Four bosons in a box, in one dimension

Four bosons (ħ = m = 1) move in the continuum between hard walls at x = ±3. They have the softened dipolar repulsion w(r) = 2/(r² + 0.5625)^(3/2). E is the lowest level, and E′ the second level.

Bounds, including those on w, one-particle levels and Onsager's cost, are rounded outwards (lower ones down, upper ones up). Gaps come from the printed numbers.

The lowest one-particle levels are:
orbital | free wavenumber | energy | certified at least
1 | (1/6)π | 0.137 | 0.137
2 | (1/3)π | 0.548 | 0.548
3 | (1/2)π | 1.234 | 1.233
4 | (2/3)π | 2.193 | 2.193
Dropping w gives E ≥ 4 × 0.137 = 0.548, and w ≥ w(6) ≥ 0.009 for each of six pairs raises that to 0.602.

Onsager: w is positive definite, so the four particles with countercharges 0.7, 0.9, 0.9 and 0.7 at −2, −0.75, 0.75 and 2 have energy ≥ 0, self-terms included. In place of their repulsion, v gains 0.7w(|x + 2|) + 0.9w(|x + 0.75|) + 0.9w(|x − 0.75|) + 0.7w(|x − 2|), at a cost of ½(4 + 0.7² + 0.9² + 0.9² + 0.7²)w(0) + 1.26w(1.25) + 0.81w(1.5) + 1.26w(2.75) + 0.49w(4) ≤ 16.925. The new levels give E ≥ 4 × 4.126 − 16.925 = −0.421, worse than dropping w.

A preliminary trial state gives E ≤ 5.76. Bazley's inequality w ≥ P[P(w + c)⁻¹P]⁻¹P − c holds for any projection P and shift c > 0. If P keeps the orbital products with energy under the cutoff 5.76 + 6c, all others stay at or above 5.76, and a finite matrix gives the bound. Projected singly, the pairs in the orbitals (1,1,1,1), even or odd under exchange, would trade means for harmonic means:
pair | number | ⟨w⟩ | 1/⟨1/(w + 0.05)⟩ − 0.05
(1,1) even | 6 | 1.563 | 0.392
First order is about 0.548 + 6 × 1.563 ≈ 9.926. The cutoff 6.06 keeps 40 states and gives 5.237. The best trial state's main configurations in the first eight orbitals have these uncertified weights.
orbitals | energy | in that matrix's lowest state | in the best trial state
(1,1,1,3) | 3 × 0.137 + 1.233 = 1.644 | 0.2669 | 0.2625
(1,1,1,1) | 4 × 0.137 = 0.548 | 0.2601 | 0.2467
(1,1,2,2) | 2 × 0.137 + 2 × 0.548 = 1.370 | 0.2084 | 0.1858
(2,2,2,2) | 4 × 0.548 = 2.192 | 0.0688 | 0.0557
(1,1,2,4) | 2 × 0.137 + 0.548 + 2.193 = 3.015 | 0.0399 | 0.0476
(1,2,3,4) | 0.137 + 0.548 + 1.233 + 2.193 = 4.111 | 0.0323 | 0.0363
(1,3,3,3) | 0.137 + 3 × 1.233 = 3.836 | 0.0327 | 0.0351
all others | – | 0.0909 | 0.1303

Rayleigh–Ritz gives upper bounds, and gaps are relative to w's effect, 5.15.
c | cutoff | states | lower | upper | gap | time
0.05 | 6.06 | 40 | 5.23 | 5.92 | 13% | 30 ms
0.7 | 9.96 | 97 | 5.647 | 5.731 | 1.6% | 30 ms
2 | 17.76 | 285 | 5.6907 | 5.6952 | 0.087% | 60 ms
5 | 35.76 | 1080 | 5.694118 | 5.694213 | 0.0018% | 0.52 s
So 5.694118 ≤ E ≤ 5.694213. The trial state has ⟨Σw⟩ ≈ 3.63 and largest natural occupations 2.711, 0.800, 0.319, 0.139.

The same method encloses the other states.
state | bound without w | main orbitals and weight | lower | upper | minus E
second level | 0.959 | (1,2,2,2), 35% | 6.76018 | 6.76040 | [1.065967, 1.066282]
third level | 1.370 | (2,2,2,2), 29% | 7.58105 | 7.58136 | [1.886837, 1.887242]

Other repulsions give:
w | E | E′ − E
0.2/(r² + 0.5625)^(3/2) | [1.37420, 1.37452] | [0.52378, 0.52460]
0.5/(r² + 0.5625)^(3/2) | [2.3458, 2.3471] | [0.6569, 0.6595]
1/(r² + 0.5625)^(3/2) | [3.6431, 3.6449] | [0.8186, 0.8229]
3/(r² + 0.5625)^(3/2) | [7.34486, 7.34501] | [1.28953, 1.29051]